A one-dimensional cluster A₂B₂ with contact forces

The real line holds two bosons A of mass 1 and two bosons B of mass 3. H = Σpᵢ²/2mᵢ + Σgᵢⱼδ(xᵢ − xⱼ) over six pairs (ħ = 1), where g(AA) = −1, g(AB) = −1 and g(BB) = −1. Is A₂B₂ stable, and where is the bottom E of its spectrum?

Decimal bounds, including those on the margin of stability, are rounded outwards (lower ones down, upper ones up). Percentages come from the printed bounds.

A pair of reduced mass μ has the cusp exp(−κ|x|), with κ = −μg: κ(AA) = 1 × 1/2 = 1/2, κ(AB) = 1 × 3/4 = 3/4 and κ(BB) = 1 × 3/2 = 3/2. So A₂ is bound at −½ × 1/2 × 1 = −1/4, AB is bound at −½ × 3/4 × 1 = −3/8 and B₂ is bound at −½ × 3/2 × 1 = −3/4.

Hall–Post: the internal kinetic energy is the sum of the pairs' relative ones with weights (mᵢ + mⱼ)/8, and each weight divides that pair's energy. That gives E ≥ −(1/4)/(1/4) − 4 × (3/8)/(1/2) − (3/4)/(3/4) = −5.

Barta: E is at least the least Hψ/ψ of any positive ψ. The product ψ of the six cusps cancels every δ, and decays in each gap at the rate a = Σκ of the pairs spanning it. With vᵢ = −∂ᵢ ln ψ/mᵢ, the four orderings up to reflection have
ordering | a | v | Hψ/ψ = −Σ½mv² | probability
AABB | 2, 3, 3 | −2, −1, 0, 1 | −2 − 1/2 − 3/2 = −4 | 14/39
ABAB | 2, 7/2, 3 | −2, −1/2, 1/2, 1 | −2 − 3/8 − 1/8 − 3/2 = −4 | 4/13
ABBA | 2, 7/2, 2 | −2, −1/2, 1/2, 2 | −2 − 3/8 − 3/8 − 2 = −19/4 | 3/13
BAAB | 3, 7/2, 3 | −1, −1/2, 1/2, 1 | −3/2 − 1/8 − 1/8 − 3/2 = −13/4 | 4/39
The least value, in ABBA, proves E ≥ −19/4 = −4.7500. The probabilities go as 1/Πa, halved for ABBA and BAAB with no separate mirror image, and averaging gives E ≤ −213/52 ≤ −4.0961.

The v need not be a gradient. Squaring ∂ᵢ + mᵢvᵢ proves E ≥ −max Σ½mv² whenever the separation speeds of two neighbours, before and after their exchange, add up to at least −2g: 2 for AA, 2 for AB and 2 for BB. The optimum rounds to this, with v reversed and negated in mirror images.
ordering | v | Σ½mv²
AABB | −2.03, −1.03, 0.01, 1.01 | 4.1212
ABAB | −1.93, −0.56, 0.4, 1.07 | 4.1302
ABBA | −1.83, −0.5, 0.5, 1.83 | 4.0989
BAAB | −1.13, −0.5, 0.5, 1.13 | 4.0807
In AABB, for instance, AA has 2 × 1 = 2, AB has 1.04 + 0.96 = 2 with ABAB and BB has 2 × 1 = 2. Hence E ≥ −4.1302.

For an upper bound, let the rate in a gap depend freely on the two groups that it separates: a = 1.9 for A–AB₂, 3.1 for B–A₂B, 3 for A₂–B₂ and 3.5 for AB–AB.
ordering | probability | v | Σ½mv² | contacts Σga
AABB | 0.3547 | −1.9, −1.1, −1/30, 31/30 | 4.013 | −1.9 − 3 − 3.1 = −8
ABAB | 0.3041 | −1.9, −8/15, 0.4, 31/30 | 3.913 | −1.9 − 3.5 − 3.1 = −8.5
ABBA | 0.2480 | −1.9, −8/15, 8/15, 1.9 | 4.463 | −1.9 − 3.5 − 1.9 = −7.3
BAAB | 0.0932 | −31/30, −0.4, 0.4, 31/30 | 3.363 | −3.1 − 3.5 − 3.1 = −9.7
The unrounded entries give E ≤ −4.1028, and sums of 3, 8 and 24 such functions, with identical particles told apart and then symmetrized, give −4.1049, −4.1076 and −4.1079 (0.99 s).

Against E ≤ −4.1079, relative gaps are 22% for Hall–Post, 16% for Barta and 0.17% for the unrounded v, whose bound is −4.1147 (10 ms). Uncertified, the optimum's multipliers (and the trial state) give probability 0.354 (0.355) to AABB, 0.300 (0.302) to ABAB and 0.262 (0.251) to ABBA, the trial state's three likeliest orderings, while ⟨δ⟩ is 1.05 (1.04) for AA, 1.31 (1.30) for AB and 1.94 (1.96) for BB.

The same bound on the fragments gives thresholds of at least −1.9728 for A + AB₂, at least −1.3349 for B + A₂B, −1 for A₂ + B₂ and −3/4 for AB + AB. So A₂B₂ is stable, by at least 2.1351, or about 52% of |E|.